Rydberg blockade on a king's graph with vacancies (27 atoms), at detuning Δ = 0

27 atoms sit on a square grid of spacing 1 (dots are empty):
  .  1  2  3  4  5
  6  7  8  9 10 11
 12 13 14 15 16 17
 18 19 20 21 22  .
  . 23 24 25 26 27
A radius of 1.6 blockades 78 pairs. No such pair may be doubly excited. In units of half the Rabi frequency, H = −Σ σˣᵢ − Δk on the allowed configurations, where k counts excited atoms and Δ = 0. Bound the lowest energy E₀.

Bounds, including those on Hψ/ψ, ⟨k⟩ and the cliques' levels, are rounded outwards (lower ones down, upper ones up). Widths come from the printed bounds.

Keeping the blockade only inside the cliques {1,6,7}, {2,3}, {4,5}, {8,9,14,15}, {10,11,16,17}, {12,13,18,19}, {20,21,24,25}, {22,26,27}, {23} enlarges the space, which can only lower the energy. Each clique is then a superatom whose drive grows as √size, with lowest level −√4 = −2, −√3 > −1.733, −√2 > −1.415 and −√1 = −1, so E₀ ≥ −4×2 − 2×1.733 − 2×1.415 − 1 = −15.296.

Off-diagonal elements are ≤ 0, so E₀ ≥ min Hψ/ψ for any ψ > 0 (Barta). The N(k) configurations with k excitations leave at most F(k) atoms free to be excited. Take ψ = 0.58ᵏ. Then Hψ/ψ (last column) is lowest for an excited set that leaves the most free:
k | N | such a set | its free atoms | F | −k/0.58 − 0.58F ≥
0 | 1 | {} | {1…27} | 27 | −15.66
1 | 27 | {27} | {1…21,23,24,25} | 24 | −15.65
2 | 273 | {5,17} | {1,2,3,6,7,8,9,12,13,14,15,18,19,20,21,23…27} | 20 | −15.05
3 | 1325 | {5,17,27} | {1,2,3,6,7,8,9,12,13,14,15,18,19,20,21,23,24,25} | 18 | −15.62
4 | 3301 | {3,5,17,27} | {1,6,7,12,13,14,15,18,19,20,21,23,24,25} | 14 | −15.02
5 | 4247 | {1,3,5,17,27} | {12,13,14,15,18,19,20,21,23,24,25} | 11 | −15.01
6 | 2784 | {3,5,15,17,25,27} | {1,6,7,12,13,18,19,23} | 8 | −14.99
7 | 893 | {1,3,5,15,17,25,27} | {12,13,18,19,23} | 5 | −14.97
8 | 121 | {1,3,5,12,14,23,25,27} | {16,17} | 2 | −14.96
9 | 4 | {1,3,5,12,14,16,23,25,27} | {} | 0 | −15.52
So this ψ gives E₀ ≥ −15.66. From above, ψ = 0.5ᵏ weights the rows by N×0.25ᵏ, mostly k = 0 (1.58%), k = 1 (10.66%), k = 2 (26.96%), k = 3 (32.71%), k = 4 (20.37%), k = 5 (6.55%) and k = 6 (1.07%). The unrounded weights give ⟨k⟩ ≥ 2.840, so E₀ ≤ −(2/0.5)⟨k⟩ ≤ −11.36.

Now let ψ be any function of k. Barta gives E₀ ≥ −15.14 if every ratio r(k) = ψ(k+1)/ψ(k) has F(k)r(k) ≤ 15.14 − k/r(k−1). Rounding each down:
  r(0) = 15.14/27 → 0.56
  r(1) = (15.14 − 1/0.56)/24 → 0.556
  r(2) = (15.14 − 2/0.556)/20 → 0.577
  r(3) = (15.14 − 3/0.577)/18 → 0.552
  r(4) = (15.14 − 4/0.552)/14 → 0.563
  r(5) = (15.14 − 5/0.563)/11 → 0.569
  r(6) = (15.14 − 6/0.569)/8 → 0.574
  r(7) = (15.14 − 7/0.574)/5 → 0.588
  r(8) = (15.14 − 8/0.588)/2 → 0.767
and finally 15.14 − 9/0.767 ≈ 3.4 ≥ 0. This is a tridiagonal eigenproblem with squared off-diagonals (k+1)F(k) = 27, 48, 60, 72, 70, 66, 56, 40, 18. Rayleigh's upper bound replaces F(k) by its mean (k+1)N(k+1)/N(k), giving 27, 2²×273/27 ≈ 40.4, 3²×1325/273 ≈ 43.7, 4²×3301/1325 ≈ 39.9, 5²×4247/3301 ≈ 32.2, 6²×2784/4247 ≈ 23.6, 7²×893/2784 ≈ 15.7, 8²×121/893 ≈ 8.67, 9²×4/121 ≈ 2.68.

Barta's and Rayleigh's bounds, each optimized separately, with parameters counted after symmetry and widths relative to the 11.8107 that driving provably gains:
  ψ(k), from the two tridiagonal eigenvalues (9 parameters): [−15.1311, −11.3995], 32%
  a factor per excited atom (27 parameters, 0.2 s): [−14.2280, −11.7522], 21%
  × a function of k (35 parameters, 0.3 s): [−13.2124, −11.7640], 12%
  × a factor per free atom (60 parameters, 2 s): [−12.1243, −11.8063], 2.7%
  eigenvector (all 12,976 configurations): [−11.8108, −11.8107]

Elsewhere ψ(k) gives [−5.77, −5.16] at Δ = −4, [−26.06, −20.24] at Δ = 2 and [−180.91, −180.13] at Δ = 20. For large Δ the ends approach −9Δ − 18/Δ and −9Δ − 2.68/Δ.